Raising a lower bound a few operators at a time: one S–H σ bond and two lone pairs of the molecule O=CS

The molecule CH₂OS (SMILES O=CS). It lies in the xy plane. Bond lengths in Å: S–H5 1.33. We keep 6 electrons in 7 localized RHF/cc-pVDZ orbitals, and freeze the other 26. Filled in the mean field: 1 = σ(S–H5), 2 = sp(S), 3 = pz(S). Empty: 4 = σ*(S–H5), 5 = outer dxz(S), 6 = outer dz²(S) + sp(H5), 7 = outer hybrid(S). Outer orbitals lie beyond the valence shells.

Let a_p and b_p remove an up and a down electron from orbital p, and E_pq = a_p†a_q + b_p†b_q. Then H = Σ h_pq E_pq + ½ Σ (pq|rs) (E_pq E_rs − δ_qr E_ps) is defined by these rounded integrals, with h_pq = h_qp and (pq|rs) = (qp|rs) = (rs|pq). Any others are set to zero. That can drop small repulsion integrals, apart from their mean field, which we add to h. With that and the rounding, this H is only a model of the active space. Energies are in millihartree.
h11 = −2850, h22 = −2789, h33 = −2430, h44 = −2058, h55 = −1847, h66 = −1775, h77 = −1537, h12 = −208, h14 = −223, h16 = 189, h24 = −94, h26 = 53, h35 = 49, h37 = 386, h46 = −66, h57 = −18
(11|11) = 642, (11|22) = 367, (11|33) = 391, (11|44) = 548, (11|55) = 467, (11|66) = 442, (11|77) = 371, (22|22) = 581, (22|33) = 440, (22|44) = 382, (22|55) = 475, (22|66) = 449, (22|77) = 424, (33|33) = 451, (33|44) = 373, (33|55) = 453, (33|66) = 443, (33|77) = 407, (44|44) = 528, (44|55) = 431, (44|66) = 410, (44|77) = 356, (55|55) = 516, (55|66) = 460, (55|77) = 409, (66|66) = 468, (66|77) = 402, (77|77) = 398
(12|12) = 18, (13|13) = 27, (14|14) = 129, (15|15) = 64, (16|16) = 48, (17|17) = 13, (23|23) = 71, (24|24) = 44, (25|25) = 52, (26|26) = 43, (27|27) = 38, (34|34) = 19, (35|35) = 74, (36|36) = 81, (37|37) = 67, (45|45) = 30, (46|46) = 28, (47|47) = 19, (56|56) = 15, (57|57) = 19, (67|67) = 17
(11|12) = 30, (11|14) = −39, (11|16) = −97, (11|24) = 64, (11|35) = −82, (11|37) = −73, (11|46) = −35, (11|57) = 21, (22|14) = 86, (22|16) = −11, (22|24) = −22, (22|26) = −43, (22|35) = 60, (22|37) = −105, (22|46) = 35, (22|57) = −14, (33|12) = 17, (33|14) = 67, (33|16) = −18, (33|24) = 9, (33|26) = 20, (33|37) = −78, (33|46) = 19, (44|12) = 13, (44|14) = −55, (44|16) = −53, (44|24) = 42, (44|26) = −12, (44|35) = −41, (44|37) = −67, (44|46) = −22, (44|57) = 10, (55|12) = 12, (55|14) = 55, (55|16) = −36, (55|37) = −85, (55|46) = 14, (66|12) = 17, (66|14) = 54, (66|16) = −35, (66|24) = 13, (66|26) = 8, (66|37) = −77, (66|46) = 13, (77|12) = 23, (77|14) = 60, (77|16) = −19, (77|24) = 19, (77|26) = 9, (77|37) = −79, (77|46) = 11
(12|14) = 17, (12|16) = −11, (12|24) = 23, (12|26) = 8, (12|35) = −20, (12|37) = −16, (12|46) = −9, (12|57) = 9, (13|15) = −37, (13|17) = −9, (13|23) = 21, (13|27) = −15, (13|34) = 18, (13|36) = 26, (13|45) = −15, (13|47) = −18, (14|16) = −9, (14|24) = −12, (14|35) = 13, (14|37) = −35, (14|46) = 11, (14|57) = 14, (15|17) = 11, (15|23) = −35, (15|27) = 20, (15|34) = −19, (15|36) = −35, (15|45) = 26, (15|47) = 26, (16|24) = −18, (16|35) = 20, (16|37) = 13, (16|46) = 19, (16|57) = −10, (17|23) = −15, (17|27) = 13, (17|34) = −11, (17|36) = −10, (17|45) = 14, (17|47) = 12, (23|25) = 42, (23|27) = −38, (23|34) = 14, (23|36) = 61, (23|45) = −34, (23|47) = −24, (24|26) = 18, (24|35) = −40, (24|37) = −15, (24|46) = −21, (24|57) = 11, (25|27) = −17, (25|34) = −10, (25|36) = 23, (25|45) = −17, (26|35) = −11, (27|34) = −14, (27|36) = −25, (27|45) = 16, (27|47) = 17, (27|67) = 12, (34|36) = 20, (34|45) = −13, (34|47) = −13, (35|46) = 18, (35|57) = −19, (36|45) = −27, (36|47) = −22, (45|47) = 14

E₀ is the lowest energy of this finite-basis H for 6 electrons with total spin 0. ⟨H⟩ is linear in the moments γ_pq = ⟨E_pq⟩ and Γ(pq|rs) = ⟨E_pq E_rs⟩ − δ_qr γ_ps, the spin-free one- and two-electron reduced density matrices (RDMs). As H is real, we can take the state to be real, with γ_pq = γ_qp and Γ(pq|rs) = Γ(rs|pq) = Γ(qp|sr). Minimizing ⟨H⟩ over all values of the moments that meet a chosen set of necessary conditions is a semidefinite program, and gives a lower bound (the variational 2-RDM method, or bootstrap).

Our operators are the excitations E_pq, the triplet excitations M_pq = √6 b_p†a_q, the singlet pairs S_pq = b_q a_p + b_p a_q, the triplet pairs T_pq = √6 a_q a_p, the hole pairs S† and T†, and c_p = √2 a_p and c†. The square roots only clear fractions. Averaging a state over all directions of its spin leaves γ and Γ unchanged, so we always do so, for trial states too. Then γ and Γ determine the averages of our operators' products. Normal ordering gives
⟨S_pq†S_rs⟩ = Γ(pr|qs) + Γ(ps|qr)
⟨T_pq†T_rs⟩ = Γ(pr|qs) − Γ(ps|qr)
For holes, add 2δ_pq w_rs + 2δ_rs w_pq − δ_ps w_rq − δ_rq w_ps to each Γ(pq|rs), where w = δ − γ.

The N-representability conditions that we impose are:
- Sum rules, two for the number of electrons and one for the total spin: Σ γ_pp = 6, Σ_r Γ(pq|rr) = 5γ_pq and Σ_r Γ(pr|rq) = −γ_pq.
- Box bounds: 0 ≤ γ_pp ≤ 2, 0 ≤ Γ(pp|qq) ≤ 4, and any other γ is within ±1 and Γ within ±2.
- ⟨A†A⟩ ≥ 0 for each single operator A above.
- The square O†O has ⟨O†O⟩ ≥ 0 for every real combination O of the operators in a chosen basis, so that their moment matrix ⟨A†B⟩ is positive semidefinite. It has a block for each type of operator, and the constant 1 counts as type E. Complete blocks give the P (S, T), Q (S†, T†) and G (E, M) conditions.

This H is small enough to diagonalize, so we do that first. To make a trial state, we take the main kets of the exact lowest state, and optimize and round their amplitudes. This trial state, which we don't normalize, gives an upper bound. In its kets, pq creates the singlet pair a_p†b_q† + a_q†b_p†, and pp creates a_p†b_p†.
ψ = 200|11 22 33⟩ − 18|22 33 44⟩ − 9|11 22 66⟩ − 8|11 22 55⟩ − 7|11 22 77⟩ − 5|11 33 44⟩ − 5|22 33 55⟩ + 4|11 24 35⟩ − 4|11 33 55⟩ − 4|11 33 66⟩ − 4|12 33 44⟩ − 3|11 22 44⟩ − 3|11 22 46⟩ − 3|11 33 77⟩ + 3|15 22 36⟩ − 3|22 33 66⟩ − 2|11 23 47⟩ + 2|11 24 33⟩ − 2|11 25 36⟩ + 2|11 27 36⟩ − 2|11 33 46⟩ − 2|13 22 47⟩ + 2|14 22 37⟩ + 2|15 22 34⟩ − 2|15 27 33⟩ − 2|16 22 35⟩ + 2|16 24 33⟩ − |11 23 45⟩ + |11 26 35⟩ + |11 33 57⟩ − |14 22 35⟩ − |16 22 37⟩
Its energy is U ≈ −9948.931, and its correlation energy, counted from its first ket, is 45. The orbitals hold 1.98, 1.99, 1.98, 0.02, 0.01, 0.01 and 0.01 electrons. By the gap we mean U minus the lower bound, and by a gain or loss a rise or fall of the lower bound. We also solve with complete blocks beforehand, and use that bound and E₀ to judge our progress and decide when to stop.

We start with these operators in the basis:
Complete blocks: E, M
The bound is then −9980.6.

At each step we look for single operators or small groups that would rule out the current minimizer, and shortlist them, mainly by cheap estimates that use ψ. We try each candidate by solving again, and keep the one that raises the bound most per operator. Those that we show or work through are picked afterwards: the winner, and a sample that favours large gains and violations. Choices are made before rounding, and ties or very near ties are broken arbitrarily. Gains, losses and computed bounds follow from the rounded gaps, so a very small gain or loss shows as zero. Moments, matrix entries, weights and other diagnostics are each rounded from unrounded values, so they can disagree in the last digits, or show as zero when small. Numbers are computed in floating point unless they are called proved. Proved bounds are rounded outwards, and the windows between them come from the printed numbers, as do percentages. By the minimizer we mean the optimal moments, taken near their analytic centre if they aren't unique.

The dual solution is a certificate: it writes ⟨H⟩ as the bound plus nonnegative terms, such as weighted squares. A term's slack is its value in ψ, so the slacks add up to the gap and show where the bound, or ψ, falls short. In a tight certificate, an operator's square can therefore have a large weight only if the operator nearly annihilates ψ. A certificate's split into squares isn't unique, so squares that we quote in different places can come from different splits.

Step 1. The gap is 31.7. We try 12 candidates, and show 6.
Terms with most slack, taking at most one from each block: the square of E11 + 0.67 E44 − 0.45 E35 − 1.68 + … with weight 221 has 2.7; the square of M45 − 0.94 M31 + 0.93 M65 − 0.86 M56 + … with weight 21 has 1.9.
The off-diagonal moments that lower the minimizer's energy most, relative to ψ, are Γ(36|36) = −0.19 (−0.09 in ψ; coefficient 81 in ⟨H⟩, counting every term with this moment), Γ(15|15) = −0.17 (−0.05 in ψ; coefficient 64 in ⟨H⟩), Γ(35|35) = −0.18 (−0.08 in ψ; coefficient 74 in ⟨H⟩) and Γ(16|16) = −0.18 (−0.03 in ψ; coefficient 48 in ⟨H⟩).
Gains from some candidates: S11, S22, S44 and S66 → 3.5; S15, S27 and S36 → 2.1; S11†, S22† and S44† → 1.2; S11†, S22†, S44† and S66† → 4.6; T16, T26 and T35 → 0.8; T16 and T35 → 0.8.
A larger group can help where its members can't. So when progress is slow, we may also add many of a block's operators at once, and repeatedly drop those that the certificate needs least. Of the groups along the way that are small enough for one step (never over 14) and keep over 15% of the gain that the pruning starts with, we take the one that gains most per operator. Blocks that are hardly violated or lack fewer than four operators are left out. A dash means that the operators added gain too little to be worth pruning, or that pruning left no such group.
block | lowest eigenvalue if complete | missing operators | gain from all | group left by pruning | its gain | per operator
S | −0.28 | 28 | 17.0 | S11, S22, S33, S55, S66, S77 | 11.1 | 1.9
S† | −0.27 | 28 | 14.5 | S11†, S22†, S44†, S55†, S66† | 8.3 | 1.7
T | −0.017 | 21 | 3.8 | T16, T35 | 0.8 | 0.40
T† | −0.0014 | 21 | 0.0 | – | – | –
We keep S11, S22, S33, S55, S66 and S77.

If a square averages to −v at the minimizer, forcing it up to zero should raise the bound by about kv²/2, where k is its stiffness. A new operator often gains more than that, since it allows other squares too. One extra solve gives the stiffness of every square: 1/k = gᵀ(∇²Φ)⁻¹g, where g is the gradient of that average with respect to the independent moments, and Φ = −μ Σ log det is the interior-point solver's barrier, summed over the blocks and scalar inequalities, at the central path's point with μ = gap/200.

Step 2. The gap is 20.56. We try 15 candidates, and show 6.
Off the diagonal, the energy is lowered most by Γ(14|14) = −0.22 (−0.18 in ψ; coefficient 129 in ⟨H⟩), Γ(15|15) = −0.12 (−0.05 in ψ; coefficient 64 in ⟨H⟩), Γ(16|16) = −0.10 (−0.03 in ψ; coefficient 48 in ⟨H⟩) and Γ(37|37) = −0.11 (−0.07 in ψ; coefficient 67 in ⟨H⟩).
The minimizer has Γ(15|15) = −0.123 (−0.05 in ψ; coefficient 64 in ⟨H⟩), Γ(14|14) = −0.220 (−0.18 in ψ; coefficient 129 in ⟨H⟩), Γ(24|24) = −0.099 (−0.05 in ψ; coefficient 44 in ⟨H⟩), Γ(11|11) = 1.97, Γ(12|12) = 0.00, Γ(22|22) = 1.97, Γ(25|25) = −0.081, Γ(44|44) = 0.027, Γ(45|45) = 0.0049 and Γ(55|55) = 0.014. For O = S44 + 0.8 S55 + 0.2 S11 + 0.1 S22,
⟨O†O⟩ = 2Γ(44|44) + 1.28Γ(55|55) + 0.08Γ(11|11) + 0.02Γ(22|22) + 3.2Γ(45|45) + 0.8Γ(14|14) + 0.4Γ(24|24) + 0.64Γ(15|15) + 0.32Γ(25|25) + 0.08Γ(12|12) = 0.269 (diagonal) − 0.305 (cross terms) = −0.036, against 0.060 in ψ.
Adding S44 would give the enlarged matrix the lowest eigenvalue −0.049, whose eigenvector's square has stiffness 620, which suggests a gain of 0.74. It gains 1.48.
Other candidates:
add | lowest eigenvector of the enlarged matrix | eigenvalue −v | eigenvector's square in ψ | k | kv²/2 | gain
S12 | S77 + 0.2 S55 + 0.1 S66 + 0.06 S12 + … | −0.0073 | 0.012 | 4800 | 0.13 | 0.29
S46 | 0.6 S46 + 0.5 S77 + 0.4 S66 + 0.3 S55 + … | −0.014 | 0.0089 | 2300 | 0.23 | 0.51
S57 | 0.6 S57 − 0.6 S77 − 0.3 S55 − 0.3 S66 + … | −0.0063 | 0.0086 | 4700 | 0.09 | 0.28
S11†, S44†, S55† | S11† + 0.1 S44† + 0.06 S55† | −0.017 | 0.0087 | 2900 | 0.42 | 0.83
T26, T37 | 0.9 T37 − 0.4 T26 | −0.0064 | 0.0020 | 7200 | 0.15 | 0.40
We keep S44, which takes a singlet pair from σ*(S–H5). To see why S44 and S11 go together, note that S44|22 33 44⟩ = S11|11 22 33⟩. These kets have amplitudes −18 and 200 in ψ, so they cancel in S44 + 0.09 S11. Its square averages to 0.0068 in ψ, against 0.038 for S44 alone. The new certificate has S44 in the square of S55 + 0.9 S66 + 0.76 S44 + 0.17 S11 + 0.1 S33 + …, with weight 34, and its cross terms with S44 supply 10 of the coefficient 19 of Γ(34|34) in ⟨H⟩.

Step 3. The gap is 19.08. We try 15 candidates, and show 9.
Slack in each block or other part of the certificate, leaving out any that rounds to zero: single operators 0.2, E 11.5, M 5.8, S 1.6.
The minimizer has Γ(25|34) = 0.07 (−0.03 in ψ; coefficient −20 in ⟨H⟩) and Γ(45|54) = −0.010 (−0.001 in ψ; coefficient 30 in ⟨H⟩). For A = S45, B = S56 and C = S23,
⟨A†A⟩ = Γ(44|55) + Γ(45|54) = 0.007
⟨A†B⟩ = Γ(45|56) + Γ(46|55) = 0.001, ⟨B†B⟩ = Γ(55|66) + Γ(56|65) = 0.00
⟨A†C⟩ = Γ(24|35) + Γ(25|34) = 0.20, ⟨B†C⟩ = Γ(25|36) + Γ(26|35) = −0.06, ⟨C†C⟩ = Γ(22|33) + Γ(23|32) = 1.97
So O = A − 0.4B − 0.1C has ⟨O†O⟩ = −0.019, against 0.0093 in ψ.
Adding S23, S45 and S56 would give eigenvalue −0.016 and stiffness 4800, so we expect 0.61. They gain 0.92, though none of them helps alone.
Other candidates:
add | eigenvector | −v | in ψ | k | kv²/2 | gain
S12 | 0.8 S77 − 0.5 S44 + 0.1 S66 + 0.09 S12 + … | −0.014 | 0.013 | 2900 | 0.28 | 0.47
S23, S45 | S45 − 0.1 S23 | −0.013 | 0.010 | 5700 | 0.48 | 0.67
S23, S45, S47 | 0.9 S45 + 0.4 S47 − 0.1 S23 | −0.016 | 0.012 | 4400 | 0.56 | 0.87
S24 | 0.8 S77 + 0.4 S66 − 0.3 S44 + 0.1 S24 + … | −0.00041 | 0.0064 | 11000 | <0.01 | 0.01
S37 | 0.6 S55 + 0.5 S44 + 0.5 S66 + 0.3 S37 + … | −0.00057 | 0.0085 | 10000 | <0.01 | 0.02
S46 | 0.7 S46 + 0.5 S77 + 0.4 S66 + 0.3 S55 + … | −0.015 | 0.0082 | 2600 | 0.29 | 0.62
S57 | 0.6 S57 − 0.6 S77 − 0.4 S55 − 0.3 S66 + … | −0.0075 | 0.0089 | 5400 | 0.15 | 0.39
T26, T37 | 0.9 T37 − 0.4 T26 | −0.0066 | 0.0020 | 8200 | 0.18 | 0.42
We keep S46. Since S46 takes an electron from the nearly empty orbital 6, it nearly annihilates ψ, and its square averages to only 0.0015 there. The new certificate has S46 in the square of S66 + 0.82 S77 + 0.55 S46 + 0.14 S33 + …, with weight 48, and its cross terms with S46 supply 14 of the coefficient 40 of Γ(34|36) in ⟨H⟩.

Step 4. The gap is 18.46. We try 32 candidates, and show 6.
Terms with most slack: the square of E36 − 0.71 E15 + 0.68 E25 + 0.59 E23 + … with weight 123 has 2.4; the square of S66 + 0.85 S55 + 0.54 S77 + 0.38 S44 + … with weight 68 has 1.4.
The minimizer has Γ(25|34) = 0.06 (−0.03 in ψ; coefficient −20 in ⟨H⟩) and Γ(24|35) = 0.14 (0.09 in ψ; coefficient −80 in ⟨H⟩). For A = S45, B = S56 and C = S23,
⟨A†A⟩ = Γ(44|55) + Γ(45|54) = 0.006
⟨A†B⟩ = Γ(45|56) + Γ(46|55) = 0.000, ⟨B†B⟩ = Γ(55|66) + Γ(56|65) = 0.00
⟨A†C⟩ = Γ(24|35) + Γ(25|34) = 0.20, ⟨B†C⟩ = Γ(25|36) + Γ(26|35) = −0.05, ⟨C†C⟩ = Γ(22|33) + Γ(23|32) = 1.97
So O = A − 0.3B − 0.1C has ⟨O†O⟩ = −0.017, against 0.0094 in ψ.
Adding S23, S45 and S56 would give eigenvalue −0.015 and stiffness 5300, so we expect 0.60. They gain 0.84, though none of them helps alone.
Other candidates:
add | eigenvector | −v | in ψ | k | kv²/2 | gain
S57 | 0.7 S57 − 0.5 S77 − 0.4 S55 − 0.3 S66 + … | −0.0093 | 0.0085 | 4700 | 0.20 | 0.55
S23†, S45†, S47† | S23† − 0.1 S45† − 0.05 S47† | −0.011 | 0.012 | 3000 | 0.18 | 0.27
T17, T36 | 0.9 T36 + 0.3 T17 | −0.0030 | 0.0059 | 4900 | 0.02 | 0.04
T26, T37 | 0.9 T37 − 0.4 T26 | −0.0065 | 0.0020 | 8200 | 0.17 | 0.39
T14†, T26†, T35† | 0.9 T14† − 0.3 T26† − 0.2 T35† | −0.0032 | 0.0090 | 4800 | 0.02 | 0.05
We keep S57, which takes a singlet pair from outer dxz(S) and outer hybrid(S). Since S57 takes an electron from the nearly empty outer hybrid(S), it nearly annihilates ψ, and its square averages to only 0.0003 there. The new certificate has S57 in the square of S77 − 0.81 S57 + 0.54 S55 + 0.08 S22 + …, with weight 58, and its cross terms with S57 supply −14 of the coefficient −34 of Γ(25|27) in ⟨H⟩.

Step 5. The gap is 17.91. We try 31 candidates, and show 7.
Gains from some candidates: S23 and S45 → 0.65; S23, S45 and S56 → 0.79; S11†, S44† and S55† → 0.37; S11†, S44† and S66† → 0.15; S23†, S45† and S47† → 0.12; T14, T35 and T37 → 0.36; T26 and T37 → 0.34.
We again try pruning whole blocks.
block | lowest eigenvalue if complete | missing operators | gain from all | group left by pruning | its gain | per operator
S | −0.019 | 19 | 3.17 | S23, S45 | 0.65 | 0.33
S† | −0.029 | 28 | 3.61 | S11†, S12†, S13†, S22†, S23†, S33†, S44†, S45†, S47†, S55†, S66†, S77† | 2.76 | 0.23
T | −0.011 | 21 | 1.60 | T16, T26, T35, T37 | 0.68 | 0.17
T† | −0.0042 | 21 | 0.08 | – | – | –
We keep S23 and S45.

Step 6. The gap is 17.26. We try 41 candidates, and show 9.
The minimizer has Γ(16|73) = 0.006 (0.001 in ψ; coefficient 26 in ⟨H⟩) and Γ(36|63) = 0.005 (0.000 in ψ; coefficient 81 in ⟨H⟩). For A = T36, B = T17 and C = T34,
⟨A†A⟩ = Γ(33|66) − Γ(36|63) = 0
⟨A†B⟩ = Γ(13|76) − Γ(16|73) = −0.0084, ⟨B†B⟩ = Γ(11|77) − Γ(17|71) = 0.019
⟨A†C⟩ = Γ(33|46) − Γ(34|63) = 0.003, ⟨B†C⟩ = Γ(13|74) − Γ(14|73) = 0.020, ⟨C†C⟩ = Γ(33|44) − Γ(34|43) = 0.07
So O = A + 0.5B − 0.2C has ⟨O†O⟩ = −0.0061, against 0.0061 in ψ.
Adding T17, T34 and T36 would give eigenvalue −0.0049 and stiffness 4600, so we expect 0.06. They gain 0.07.
Other candidates:
add | eigenvector | −v | in ψ | k | kv²/2 | gain
S12 | 0.7 S77 − 0.6 S44 − 0.2 S46 + 0.09 S12 + … | −0.014 | 0.0091 | 2900 | 0.28 | 0.32
S47 | 0.8 S47 + 0.6 S45 − 0.08 S23 | −0.0063 | 0.0058 | 6100 | 0.12 | 0.22
S56 | 0.8 S56 − 0.7 S45 + 0.06 S23 | −0.0041 | 0.0033 | 10000 | 0.08 | 0.14
S67 | 0.8 S45 + 0.7 S67 − 0.06 S23 | −0.0031 | 0.0023 | 6000 | 0.03 | 0.06
S11†, S44†, S55† | S11† + 0.1 S44† + 0.05 S55† | −0.0067 | 0.0041 | 3200 | 0.07 | 0.14
T26, T37 | 0.9 T37 − 0.4 T26 | −0.0070 | 0.0020 | 8100 | 0.20 | 0.39
T27, T36 | T36 − 0.3 T27 | −0.00085 | 0.0061 | 5000 | <0.01 | 0.00
T14†, T26†, T35† | 0.9 T14† − 0.3 T26† − 0.2 T35† | −0.00033 | 0.0092 | 4700 | <0.01 | 0.00
We keep S12, which takes a singlet pair from σ(S–H5) and sp(S).

Step 7. The gap is 16.94. We try 40 candidates, and show 11.
(a) The minimizer has Γ(25|34) = 0.03 (−0.03 in ψ; coefficient −20 in ⟨H⟩) and Γ(27|34) = 0.054 (0.019 in ψ; coefficient −28 in ⟨H⟩). For A = S47, B = S45 and C = S23,
⟨A†A⟩ = Γ(44|77) + Γ(47|74) = 0.001
⟨A†B⟩ = Γ(44|57) + Γ(45|74) = 0.001, ⟨B†B⟩ = Γ(44|55) + Γ(45|54) = 0.010
⟨A†C⟩ = Γ(24|37) + Γ(27|34) = 0.104, ⟨B†C⟩ = Γ(24|35) + Γ(25|34) = 0.14, ⟨C†C⟩ = Γ(22|33) + Γ(23|32) = 1.97
So O = A + 0.7B − 0.1C has ⟨O†O⟩ = −0.013, against 0.0092 in ψ.
Adding S47 would give eigenvalue −0.0090 and stiffness 6100, so we expect 0.25. It gains 0.41.
(b) The minimizer has Γ(14|14) = −0.204 (−0.175 in ψ; coefficient 129 in ⟨H⟩) and Γ(33|33) = 1.960 (1.975 in ψ). For A = S11†, B = S33† and C = S44†,
⟨A†A⟩ = 4 − 4γ11 + 2Γ(11|11) = 0.0434
⟨A†B⟩ = 2Γ(13|13) = 0.0149, ⟨B†B⟩ = 4 − 4γ33 + 2Γ(33|33) = 0.033
⟨A†C⟩ = 2Γ(14|14) = −0.409, ⟨B†C⟩ = 2Γ(34|34) = −0.011, ⟨C†C⟩ = 4 − 4γ44 + 2Γ(44|44) = 3.93
So O = A − 0.4B + 0.1C has ⟨O†O⟩ = −0.0049, against 0.0028 in ψ.
Adding S11†, S33† and S44† would give eigenvalue −0.0042 and stiffness 1600, so we expect 0.01. They gain 0.03.
(c) The minimizer has Γ(27|63) = −0.011 (−0.004 in ψ; coefficient −50 in ⟨H⟩) and Γ(23|67) = 0.0060 (0.0026 in ψ; coefficient 0 in ⟨H⟩). For A = T37 and B = T26,
⟨A†A⟩ = Γ(33|77) − Γ(37|73) = 0
⟨A†B⟩ = Γ(23|67) − Γ(27|63) = 0.017, ⟨B†B⟩ = Γ(22|66) − Γ(26|62) = 0.033
So O = A − 0.4B has ⟨O†O⟩ = −0.0083, against 0.0023 in ψ.
Adding T26 and T37 would give eigenvalue −0.0072 and stiffness 8000, so we expect 0.21. They gain 0.40.
Gains from other candidates: S56 → 0.11; S67 → 0.07; S11†, S44† and S55† → 0.18; T14 and T37 → 0.06; T15, T17 and T36 → 0.17; T16 and T37 → 0.02; T17, T34 and T36 → 0.05; T14†, T26† and T35† → 0.01.
We keep S47, which takes a singlet pair from σ*(S–H5) and outer hybrid(S). The new certificate has S47 in the square of S45 + 0.52 S47 − 0.08 S23, with weight 110, and its cross terms with S47 supply −10 of the coefficient −28 of Γ(27|34) in ⟨H⟩.

With 13 operators added, the bound is −9965.46 and the gap is 16.53. We stop here, after trying two more steps and undoing them, because they gain little per operator. The first one's best candidate, T26 and T37, would gain 0.42, which is only 0.21 per operator. Adding many operators at once and pruning them gives no better small group.

To judge what completing one block would gain, we can add up kv²/2 over the negative eigenvectors that it would have at the last minimizer:
block | lowest eigenvalue | Σ kv²/2 | gain
S | −0.010 | 0.82 | 1.79
S† | −0.035 | 0.67 | 2.52
T | −0.011 | 0.55 | 1.14
T† | −0.0024 | 0.01 | 0.03
Completing every block, which gives all of P, Q and G, would leave a gap of 10.79. Adding the T1 and T2 conditions as well, ⟨O†O + OO†⟩ ≥ 0 for every cubic O, would leave 1.821.

To see which of the first 6 choices still matter, we take each out of the final basis in turn:
operators | gain when added | loss if removed now
S11, S22, S33, S55, S66, S77 | 11.1 | 15.2
S44 | 1.48 | 2.93
S46 | 0.62 | 0.94
S57 | 0.55 | 0.34
S23, S45 | 0.65 | 1.09
S12 | 0.32 | 0.51

Call an orbital full if it holds over 1.5 electrons in ψ, empty if under 0.5, and otherwise half-full. This is what the bound loses when a whole class of operators is taken out of the basis, leaving aside the constant and any linear operators:
block | takes electrons from | puts them into | operators | loss
E | full | full | 9 | 23.0
E | empty | full | 12 | 130.1
E | full | empty | 12 | 111.2
E | empty | empty | 16 | 23.3
M | full | full | 9 | 4.32
M | empty | full | 12 | 3.64
M | full | empty | 12 | 2.78
M | empty | empty | 16 | 5.68
S | full, full | – | 5 | 15.2
S | empty, empty | – | 8 | 15.2

A cheaper search takes the candidate with the highest score per operator at each step, without trying the others. Let −v be the lowest eigenvalue that the candidate's block would have at the minimizer, and s the average in ψ of that eigenvector's square. To offset the factors √6, we divide the violations in blocks M, T and T† by 3 before comparing them. From the same start, each score picks up to 13 operators, and stops sooner if it finds no candidate that fits. These are its picks, and the gap after each:
By the violation v: S11, S22, S44 and S66 → 28.15; S55 → 25.19; S33 → 21.00; S77 → 19.08; S46 → 18.46; S12 → 18.10; S57 → 17.62; S23 and S45 → 16.94; S47 → 16.53.
By the relative violation v/(v + s): T16 and T35 → 30.9; T37 → 30.9; T26 → 30.4; T14 → 30.3; T15 and T36 → 29.46; T17 → 29.08; T27 → 28.93; T34 → 28.72; T25 → 28.26; T24 → 28.02; T12 → 27.96.
By their product v²/(v + s): S11, S22, S44 and S66 → 28.15; S33 and S55 → 21.00; S77 → 19.08; S46 → 18.46; S12 → 18.10; S57 → 17.62; S23 and S45 → 16.94; S47 → 16.53.
By the estimate kv²/2, capped at gap × v/(v + s): S11†, S22†, S44† and S66† → 27.11; S55† → 23.37; S33† and S77† → 20.35; S12† → 19.38; S13†, S23†, S45† and S47† → 18.26; S46† → 17.61.
The search above, which also added many operators at once and pruned them, left 16.53 after 13 operators.

The sum-of-squares certificate for the conditions that we chose, rounded to rational numbers and verified in exact arithmetic, proves E₀ ≥ −9965.46. These are some of its main squares:
weight | operator | slack
300 | E14 − 0.33 E11 − 0.29 E44 + 0.45 + … | 1.0
211 | E36 + 0.34 E34 − 0.27 E27 − 0.25 E15 + … | 1.4
183 | E35 − 0.57 E24 − 0.33 E11 + 0.22 E22 + … | 0.9
77 | S66 + 0.71 S55 + 0.51 S77 + 0.37 S46 + … | 1.2
54 | S44 + 0.41 S55 − 0.26 S46 − 0.22 S77 + … | 0.3
32 | M14 − 0.38 M37 − 0.32 M35 + 0.3 M57 + … | 0.2
Note that E11|11 22 33⟩ = E22|11 22 33⟩. So this ket of ψ is annihilated by E11 − E22. Its square averages to 0.050 in ψ, against 3.9 for E11 alone.

With the trial state, we have proved −9965.46 ≤ E₀ ≤ −9948.93, a window of 16.53, or 37% of ψ's correlation energy. Our earlier diagonalization gave E₀ ≈ −9950.65, so the lower bound is off by 14.81 and the upper by 1.72.